Weighted clusters for the spin-1/2 ring-exchange model on the bilayer kagome lattice, J = (1, 0.8), K = −0.2

Spins 1/2 sit on the infinite bilayer kagome lattice. Its 2D cell has six sites (A1 to A6), and A2(0,1) is A2 shifted by (0,1) cells. Each cell's 15 bonds form two symmetry classes:
class 1, J₁ = 1: A1–A2, A1–A2(0,1), A1–A3, A1–A3(−1,1), A2–A3, A2–A3(−1,0), A4–A5, A4–A5(−1,1), A4–A6, A4–A6(0,1), A5–A6, A5–A6(1,0) (in a layer, making separate nets)
class 2, J₂ = 0.8: A1–A4, A2–A6, A3–A5 (rungs, making dimers)
H = Σ J Sᵢ·Sⱼ + K Σ R counts each bond once, with K = −0.2 and ħ = 1. Each cell has a term R on the rings A1–A2–A6–A4, A1–A2(0,1)–A6(0,1)–A4, A1–A3(−1,1)–A5(−1,1)–A4, A1–A3–A5–A4, A2–A3(−1,0)–A5(−1,0)–A6 and A2–A3–A5–A6. It is the cyclic permutation of the four spins plus its inverse. Bound the ground-state energy per site, e.

Bounds are rounded outwards (lower ones down, upper ones up). Gaps and percentages come from the printed numbers.

Let c₁, c₂ be the means of ⟨S·S⟩ over each class and r that of ⟨R⟩ over the rings. Then e = 2c₁ + 0.4 c₂ − 0.2 r. One bond has S·S = −3/4, 1/4 at total spin 0, 1, with levels −0.75, 0.25 in class 1; −0.6, 0.2 in class 2. R lies between −2 and 2. Term by term, e ≥ −2 × 0.75 − (1/2) × 0.6 − 0.4 = −2.2000.

Any state bounds e from above. These repeat a unit along the given cell vectors, perhaps with commuting or disjoint gates on top, so that interval arithmetic can evaluate them on the infinite lattice.
optimized unit | repeated by | e ≤
six unentangled spins | (1,0) (0,1) | −0.35 + 10⁻⁶
one 12-site cluster | (1,0) (1,−2) | −0.6784
two 12-site clusters joined by eight 3-site gates | (2,0) (0,2) | −0.6905

For Anderson's cluster bound, spread one cell's total couplings, 12 for c₁, 2.4 for c₂ and −1.2 for r, over the matching terms in a cluster, to make an operator W. Averaged over its symmetry copies, ⟨W⟩ = 6e in the ground state, so e ≥ λ/6 for its lowest eigenvalue λ. The weights can be tuned, and other terms added with weights that cancel over equivalent places, since neither changes that average. These are six of 44 clusters tried with tuned weights, each the best trade-off of bound and simplicity in its size range, except V, picked as a weaker contrast:
I, a square with two of its ten neighbours: A1, A2, A6, A4, A3, A3(−1,1)
II, a class-1 triangle with five of its nine neighbours: A1, A2, A3, A6, A4, A5, A1(0,−1), A3(−1,0)
III, a class-2 bond with its eight neighbours: A1, A4, A2, A3, A5, A6, A2(0,1), A6(0,1), A3(−1,1), A5(−1,1)
IV, A1 with its five neighbours and six further sites: A1, A2, A3, A2(0,1), A3(−1,1), A4, A5(−1,1), A6(0,1), A5, A6, A2(−1,1), A1(−1,1)
V, a class-1 hexagon with six of its twelve neighbours: A1, A3, A2(1,0), A1(1,0), A3(0,1), A2(0,1), A4, A5, A4(1,0), A5(0,1), A6(1,0), A6(0,1)
VI, a square with its ten neighbours: A1, A2, A6, A4, A3, A5, A3(−1,0), A5(−1,0), A3(−1,1), A5(−1,1), A1(0,−1), A2(0,1), A4(0,−1), A6(0,1)

The table has certified lower bounds on e, with the number of free weights in brackets. The gap is from a row's best bound to the best trial state's energy, relative to 0.6405, that state's depth below the infinite-temperature energy −0.05.
cluster | sites | bonds by class | equal weights | tuned weights | added pair terms | added four-site terms | gap | seconds
I | 6 | 5+2 | −1.0780 | −0.9632 (5) | −0.9328 (9) | −0.9070 (18) | 34% | <0.1
II | 8 | 9+3 | −0.9963 | −0.8214 (7) | −0.8109 (10) | −0.7986 (43) | 17% | 0.3
III | 10 | 12+5 | −0.9169 | −0.7969 (3) | −0.7876 (4) | −0.7845 (13) | 15% | 0.9
IV | 12 | 15+5 | −0.9306 | −0.7891 (23) | −0.7864 (58) | not run | 15% | 3
V | 12 | 12+6 | −1.1241 | none free | none free | none free | 68% | 0.1
VI | 14 | 18+7 | −0.8905 | −0.7843 (11) | −0.7835 (19) | not run | 15% | 3
On VI, tuned weights close 53% of the gap from −0.8905 and added pair terms 0.40%. The 10 sites of III beat the 12 of V by 0.3396.

Number the sites of VI from 1 to 14. Each row's terms share its weight evenly.
for | terms | equal weight | mean in a ground state of that W | tuned weight
c₁ | 1–2, 3–4 | 4/3 | −0.115 | 2.69
c₁ | 1–5, 2–5, 3–6, 4–6 | 8/3 | −0.240 | 3.448
c₁ | 1–9, 2–7, 3–8, 4–10 | 8/3 | −0.139 | 2.527
c₁ | 1–12, 2–11, 3–13, 4–14 | 8/3 | −0.139 | 2.527
c₁ | 7–11, 8–13, 9–12, 10–14 | 8/3 | −0.374 | 0.808
c₂ | 1–4, 2–3 | 24/35 | −0.510 | 3.934
c₂ | 5–6 | 12/35 | −0.554 | −0.504
c₂ | 7–8, 9–10 | 24/35 | −0.515 | −0.515
c₂ | 11–13, 12–14 | 24/35 | −0.515 | −0.515
r | 1–2–3–4 | −2/15 | 0.985 | −0.33
r | 1–5–6–4, 2–5–6–3 | −4/15 | 1.378 | −0.247
r | 1–9–10–4, 2–7–8–3 | −4/15 | 1.114 | −0.362
r | 1–12–14–4, 11–2–3–13 | −4/15 | 1.114 | −0.362
r | 11–7–8–13, 12–9–10–14 | −4/15 | 1.765 | 0.101
Equal weights let c₁ be −0.374 on 7–11 but −0.115 on the equivalent 1–2. Tuning gives these two terms the weights 0.20 and 1.3, and both means become −0.169 in a mixture of the tuned W's lowest states. For total Sᶻ = 0, 1, 2, 3, 4, W's lowest levels are −4.7060, −4.7060, −4.6965, −4.4763, −3.9573, and no other sector goes below the least of them. With these rounded weights, interval Cholesky factorization proves W ≥ −4.7061, so e ≥ −0.7844. The table's −0.7843 comes from a separate certificate, with the weights tuned to seven decimals.

That optimum still tells apart operators that the lattice makes equivalent. Added terms equalize the set below, the best of up to four tried, using four of the eight further free weights.
added terms | mean beforehand | weight
S·S on 1–3, 2–4 | 0.117 | −0.265
S·S on 1–6, 2–6, 3–5, 4–5 | 0.113 | −1.021
S·S on 1–10, 2–8, 3–7, 4–9 | 0.118 | 0.813
S·S on 1–14, 2–13, 3–11, 4–12 | 0.118 | 0.808
S·S on 7–13, 8–11, 9–14, 10–12 | 0.097 | −0.335
The 14 earlier weights are now 2.898, 3.282, 2.687, 2.683, 0.45, 4.077, −0.527, −0.575, −0.575, −0.258, −0.216, −0.411, −0.411, 0.096. With this rounding, W ≥ −4.7020, so e ≥ −0.7837, a gain of 0.0007. The table's −0.7835 comes from a separate certificate, with all 19 free weights tuned to seven decimals.

The best lower bound is the table's entry for VI with added pair terms, whose certificate isn't printed. So −0.7835 ≤ e ≤ −0.6905, which is 0.3405 to 0.4335 below the unentangled state's −0.35. Diagonalizing 18 sites with periods (1,1) (1,−2) gives an uncertified −0.7807.
uncertified mean | optimum of cluster VI | best trial state | difference × coefficient in e
c₁ | −0.1675 | −0.1261 | 0.0828
c₂ | −0.5534 | −0.5987 | −0.0181
r | 1.1354 | 0.9948 | 0.0281
The last column adds up to 0.0928, which differs from cluster VI's gap of 0.0930 owing to rounding.

Retuning cluster IV, without added terms, at other values of K gives these bounds, beside its uncertified means:
K | e ≥ | c₁ | c₂ | r
−0.8 | −1.5435 | −0.14 | −0.57 | 1.30
−0.6 | −1.2834 | −0.14 | −0.56 | 1.30
−0.4 | −1.0280 | −0.15 | −0.56 | 1.25
0 | −0.5884 | −0.21 | −0.45 | 0.81
0.2 | −0.6867 | −0.21 | −0.17 | −0.96
0.6 | −1.1075 | −0.19 | −0.15 | −1.10
Used as a trial state at another K, the original ground state has energy e + (r)(K + 0.2), which can't be below that row's bound. Since e ≤ −0.6905, K = 0 gives r ≥ (−0.5884 + 0.6905)/0.2 ≥ 0.510 and K = −0.8 gives r ≤ (−1.5435 + 0.6905)/(−0.6) ≤ 1.422.